Lower bounds from smaller clusters, for charges (−1, −1, −1, +4, −1) of masses (3, 3, 2, 1.5, 1) in a plane

Five point charges move in a continuous plane, with H = Σ pᵢ²/2mᵢ + Σᵢ<ⱼ qᵢqⱼ/rᵢⱼ and ħ = 1. Particles 1 to 5 have charges −1, −1, −1, +4, −1 and masses 3, 3, 2, 1.5, 1. E is the bottom of the spectrum, at zero total momentum, with identical particles symmetric in space. Labels such as 14 name groups of particles. Bound E by splitting H.

Bounds are rounded outwards (lower ones down, upper ones up), with each ν in the sums over pairs rounded down. Gaps, and percentages of them, come from the printed numbers.

If H is split into pieces, E is at least the sum of their ground energies. An attraction −g/r with kinetic energy νk²/2, where the momentum k is conjugate to the separation, has the ground energy −2g²/ν. An isolated pair has ν = 1/mᵢ + 1/mⱼ:
attracting pairs | g | ν | energy alone
14, 24 | 4 | 1 | −32
34 | 4 | 7/6 | −192/7
45 | 4 | 5/3 | −19.2

Drop the repulsions (12, 13, 15, 23, 25, 35) and divide each particle's kinetic energy equally among its attractions. Rounded down, the pairs get ν₁₄ = ν₂₄ = 0.5; ν₃₄ = 2/3; ν₄₅ = 7/6, so E ≥ −2[2 × 16/0.5 + 16/(2/3) + 16/(7/6)] ≥ −203.43. Better, particle 4 gives 0.42 to 14, 0.41 to 24 and 0.17 to 34. Then ν₁₄ = ν₃₄ = 0.6133; ν₂₄ = 0.6066; ν₄₅ = 1, and E ≥ −2[2 × 16/0.6133 + 16/0.6066 + 16/1] ≥ −189.11.

At zero total momentum p₁ can be eliminated, and any combination Σcₙpₙ with cⱼ − cᵢ = 1 (and c₁ = 0) is conjugate to the separation of i and j. A semidefinite program picks
k₁₄ = 0.643p₂ + 0.641p₃ + p₄ + 0.621p₅, ν₁₄ = 0.805
k₂₄ = −0.643p₂ − 0.002p₃ + 0.357p₄ − 0.022p₅, ν₂₄ = 0.805
k₃₄ = −0.733p₃ + 0.267p₄ − 0.017p₅, ν₃₄ = 0.933
k₄₅ = 0.001p₃ − 0.133p₄ + 0.867p₅, ν₄₅ = 1.358
To three decimals, Σνk² is 0.666p₂² + 0.832p₃² + 0.998p₄² + 1.332p₅² + 0.666p₂·p₃ + 0.666p₂·p₄ + 0.666p₂·p₅ + 0.665p₃·p₄ + 0.667p₃·p₅ + 0.666p₄·p₅, and twice the kinetic energy is 0.667p₂² + 0.833p₃² + p₄² + 1.333p₅² + 0.667p₂·p₃ + 0.667p₂·p₄ + 0.667p₂·p₅ + 0.667p₃·p₄ + 0.667p₃·p₅ + 0.667p₄·p₅. Unrounded, the latter minus the former is positive semidefinite. So E ≥ −2[2 × 16/0.805 + 16/0.933 + 16/1.358] ≥ −137.37.

A triple can also keep part of a repulsion. Each takes a positive part of the kinetic form, which fixes its three ν (rounded here, with their shares of the isolated values; the rest of each is spent in triples that lack that pair). Its energy is at least inf (hφ)/φ for its Hamiltonian h and any φ > 0 (Barta). Here log φ is a polynomial of 255 terms in compactified distances, and Bernstein expansions verify the infimum. With optimized shares:
124: potential −1.84/r₁₄ − 1.84/r₂₄ + 1/r₁₂, with ν₁₄ = 0.4407 (44%), ν₂₄ = 0.4407 (44%), ν₁₂ = 0.1893 (28%). Its pair 14 alone would have −15.36, and the triple is above −23.948.
134 (and likewise 234): potential −1.44/r₁₄ − 1.54/r₃₄ + 1/r₁₃, with ν₁₄ = 0.3349 (33%), ν₃₄ = 0.4124 (35%), ν₁₃ = 0.1886 (23%). Its pair 14 alone would have −12.38, and the triple is above −16.959.
145 (and likewise 245): potential −0.72/r₁₄ − 1.38/r₄₅ + 1/r₁₅, with ν₁₄ = 0.1612 (16%), ν₄₅ = 0.5156 (31%), ν₁₅ = 0.2734 (21%). Its pair 45 alone would have −7.387, and the triple is above −8.130.
345: potential −0.92/r₃₄ − 1.24/r₄₅ + 1/r₃₅, with ν₃₄ = 0.2465 (21%), ν₄₅ = 0.4667 (28%), ν₃₅ = 0.2993 (20%). Its pair 34 alone would have −6.867, and the triple is above −8.066.
So E ≥ −23.948 − 2 × 16.959 − 2 × 8.130 − 8.066 ≥ −82.20.

From above, 300 correlated Gaussians give E ≤ −77.11, in ball arithmetic. Relative to that energy:
pieces | E ≥ | gap | seconds
pairs, equal shares | −203.43 | 164% | –
pairs, tuned shares | −189.11 | 145% | –
pairs, mixed momenta | −137.37 | 78% | 0.05
triples | −82.20 | 6.6% | 390
Thus −82.20 ≤ E ≤ −77.11, from the row for triples. Triples close 92% of the gap that pairs leave.

The rest is uncertified. The triples' own trial energies add up to −81.39, so up to about 16% of their gap comes from bounding them, and the rest from the splitting. With the repulsions dropped, the best triples would give about −134. In the Gaussian state the repulsion is 9.82 (12), 16.7 (13, 23), 9.62 (15, 25) and 4.39 (35), or 67% of the pairs' gap of 60.26. Each triple's mean in that state exceeds its bound. The last column is the loss, relative to |E|, of the best splitting without that triple and its copies.
triple | mean | excess, over all copies | loss without it
124 | −22.929 | 1.019 | 14%
134 (×2) | −15.982 | 1.954 | 25%
145 (×2) | −7.416 | 1.428 | 16%
345 | −7.393 | 0.673 | 6.1%

The relaxations' optimal ⟨1/r⟩, beside the Gaussian state's:
pairs | coupling | pairs' optimum | triples' optimum | Gaussians
12 | +1 | dropped | 8.9 | 9.82
13, 23 | +1 | dropped | 7.4 | 8.33
14, 24 | −4 | 19.9 | 15 | 15.3
15, 25 | +1 | dropped | 4.5 | 4.81
34 | −4 | 17.1 | 12 | 12.1
35 | +1 | dropped | 3.9 | 4.39
45 | −4 | 11.8 | 6.9 | 5.96